Testing whether energies add for a well with exponential walls

A particle on the line has H = −d²/dx² + V with V = 9e^(−2x) + (1/2)e^x + 4e^(2x) (ħ²/2m = 1). E₀ is its lowest energy. Put y = e^(−x) > 0, so that y′ = −y and V = 9y² + 1/(2y) + 4/y². Let e₁ and e₂ be the corresponding energies with V replaced by V₁ = 9y²/2 + 4/y² and by V₂ = 9y²/2 + 1/(2y). Prove or refute the claim E₀ ≥ e₁ + e₂.

Bounds are rounded outwards (lower ones down, upper ones up). Percentages and bounds on e₁ + e₂ come from the rounded numbers as printed.

Adding the two Hamiltonians counts the kinetic energy twice, so the claim is not automatic. For real W(x), integrating ‖ψ′ + Wψ‖² by parts gives H = A†A + U, with A = d/dx + W and U = V + W′ − W². As A†A ≥ 0, H ≥ inf U, and a number lies under U if the difference can be written with no negative term.

For V₁. Take ψ = φ = y⁵ e^(−5y), so that ψ′/φ = 5y − 5. Averaging over the normalized φ², ⟨yⁿ⁺¹⟩/⟨yⁿ⟩ = (n + 10)/10, so ⟨1/y²⟩ = 25/18, ⟨y⟩ = 1 and ⟨y²⟩ = 11/10. Then
  kinetic = ⟨25y² − 50y + 25⟩ = 55/2 − 50 + 25 = 5/2
  potential = ⟨9y²/2 + 4/y²⟩ = 99/20 + 50/9 = 1891/180
and e₁ ≤ 5/2 + 1891/180 = 2341/180 < 13.01.

For V₂. Take ψ = φ = y² e^(−5y), so that ψ′/φ = 5y − 2. Averaging over the normalized φ², ⟨yⁿ⁺¹⟩/⟨yⁿ⟩ = (n + 4)/10, so ⟨1/y⟩ = 10/3, ⟨y⟩ = 2/5 and ⟨y²⟩ = 1/5. Then
  kinetic = ⟨25y² − 20y + 4⟩ = 5 − 8 + 4 = 1
  potential = ⟨9y²/2 + 1/(2y)⟩ = 9/10 + 5/3 = 77/30
and e₂ ≤ 1 + 77/30 = 107/30 < 3.57.

For V. With W = by + a/y, U = (9 − b²)y² − by − 2ab + (a + 1/2)/y + (4 − a²)/y², and inf U is largest near a = 2.00 and b = −2.99. For W = 2/y − 3y,
  W′ = 3y + 2/y and W² = 9y² − 12 + 4/y²
  U = 3y + 12 + 5/(2y)
  y(U − 87/5) = 3y² − 27y/5 + 5/2 = 3(y − 9/10)² + 7/100 ≥ 0
so E₀ ≥ 87/5 = 17.4.

So e₁ + e₂ ≤ 16.58 < 17.40 ≤ E₀, and the claim is true here. Numerically (uncertified) e₁ ≈ 12.842, e₂ ≈ 3.472 and E₀ ≈ 17.776, so the sum is off by 28% of the zero-point energy (5.17).